An electron in a layer with a magnetic field: local-energy bounds

In effective atomic units, H = −½ d²/dz² + 0.03125(z − 1.5)² acts in the 1D continuum region 0 < z < 3, with ψ = 0 on both walls. A magnetic field B = 0.25 lies in the plane of the walls, and the momentum along them centres its parabola at z = 1.5. Bound E, the second level, from both sides.

Bounds, including intermediate ones, are rounded outwards (lower ones down, upper ones up). Gaps and shortfalls come from the printed numbers.

Since 9/128 − 0.09375z + 0.03125z² ≥ 0, and the second level without it is at least 2.193, E ≥ 2.193.

Put z = 3x and write ψ = f(x). On 0 < x < 1,
  Hf = [−64f″ + (81 − 324x + 324x²)f]/1152.
The boundary conditions are f(0) = 0 and f(1) = 0. Any such f with one simple node and a bounded local energy e = Hf/f is the second eigenfunction of H − e, with eigenvalue 0, so E lies between the extremes of e. The node is put at x = 1/2. For e to stay finite, f needs f″(0) = 0, f″(1) = 0 and f″(1/2) = 0.

Degree 5 allows:
  f = x(1 − x)(1 − 2x)(1 + 3x − 3x²) = x − 10x³ + 15x⁴ − 6x⁵,
  f′ = 1 − 30x² + 60x³ − 30x⁴,
  f″ = −60x + 180x² − 120x³,
  1152·Hf = 3921x − 11844x² + 7194x³ + 4455x⁴ − 8586x⁵ + 6804x⁶ − 1944x⁷,
  e = (1307 − 27x − 297x² + 648x³ − 324x⁴)/(384 + 1152x − 1152x²).
Expand both polynomials in x^j(1 − x)^(4 − j):
j | numerator | denominator | ratio
0 | 1307 | 384 | 3.40
1 | 5201 | 2688 | 1.93
2 | 7464 | 4608 | 1.62
3 | 5201 | 2688 | 1.93
4 | 1307 | 384 | 3.40
The denominators are positive, so f has no other zero and e is a weighted mean of the ratios. Rows 2 and 0, rounded outwards, prove 1.61 ≤ E ≤ 3.41.

Degree 9 does better:
  f = x(1 − x)(1 − 2x)(2 + 6x + x² − 8x³ − 11x⁴ + 18x⁵ − 6x⁶) = 2x − 13x³ + x⁴ + 15x⁵ + 35x⁶ − 82x⁷ + 54x⁸ − 12x⁹,
  f′ = 2 − 39x² + 4x³ + 75x⁴ + 210x⁵ − 574x⁶ + 432x⁷ − 108x⁸,
  f″ = −78x + 12x² + 300x³ + 1050x⁴ − 3444x⁵ + 3024x⁶ − 864x⁷,
  1152·Hf = 5154x − 1416x² − 19605x³ − 62907x⁴ + 217095x⁵ − 195237x⁶ + 42174x⁷ + 42282x⁸ − 45036x⁹ + 21384x¹⁰ − 3888x¹¹,
  e = (1718 + 4682x + 4075x² − 18108x³ + 9891x⁴ + 810x⁵ − 3294x⁶ + 2592x⁷ − 648x⁸)/(768 + 2304x + 384x² − 3072x³ − 4224x⁴ + 6912x⁵ − 2304x⁶).
Expand both polynomials in x^j(1 − x)^(8 − j):
j | numerator | denominator | ratio
0 | 1718 | 768 | 2.2370
1 | 18426 | 8448 | 2.1811
2 | 84953 | 38016 | 2.2347
3 | 200872 | 90624 | 2.2165
4 | 264606 | 120576 | 2.1945
5 | 200872 | 90624 | 2.2165
6 | 84953 | 38016 | 2.2347
7 | 18426 | 8448 | 2.1811
8 | 1718 | 768 | 2.2370
Rows 1 and 0 prove 2.1811 ≤ E ≤ 2.2370. Subdivision sharpens that to 2.2118 ≤ E ≤ 2.2370, with e least near x = 0.50.

The next level is Δ ≈ 2.74 higher. Polynomials that share a numerical solution's node, near x = 0.5000, are fitted to flatten e about its energy. Checked exactly, they give:
degree | lower | upper | gap/Δ | seconds
7 | 2.14 | 2.26 | 0.044 | 0.009
9 | 2.2094 | 2.2159 | 0.0024 | 0.009
11 | 2.21300 | 2.21318 | 6.6e-5 | 0.02
13 | 2.2130940 | 2.2130979 | 1.4e-6 | 0.03
16 | 2.213096011 | 2.213096079 | 2.5e-8 | 0.03

At E ≈ 2.2131 the eigenfunction's series begins x − 6.43x³ − 0.422x⁴ + 12.7x⁵, and f/2 begins x − 6.5x³ + 0.5x⁴ + 7.5x⁵. The printed f of degree 9 has ⟨z⟩ ≈ 1.500, against 1.500 for the eigenfunction (both uncertified). Its bounds are 0.0092 Δ apart, while its mean energy is only 6.7e-9 Δ above E (from unrounded values). The comparison bound falls short of the best upper bound by 0.0073 Δ (potential's minimum).

Local-energy bounds on the same level with ∂ψ/∂z = −σψ at z = 3:
σ | lower | upper
0 | 1.2572 | 1.2573
0.3 | 1.3555 | 1.3556
3 | 1.8396 | 1.8397
∞ (ψ = 0) | 2.2130 | 2.2131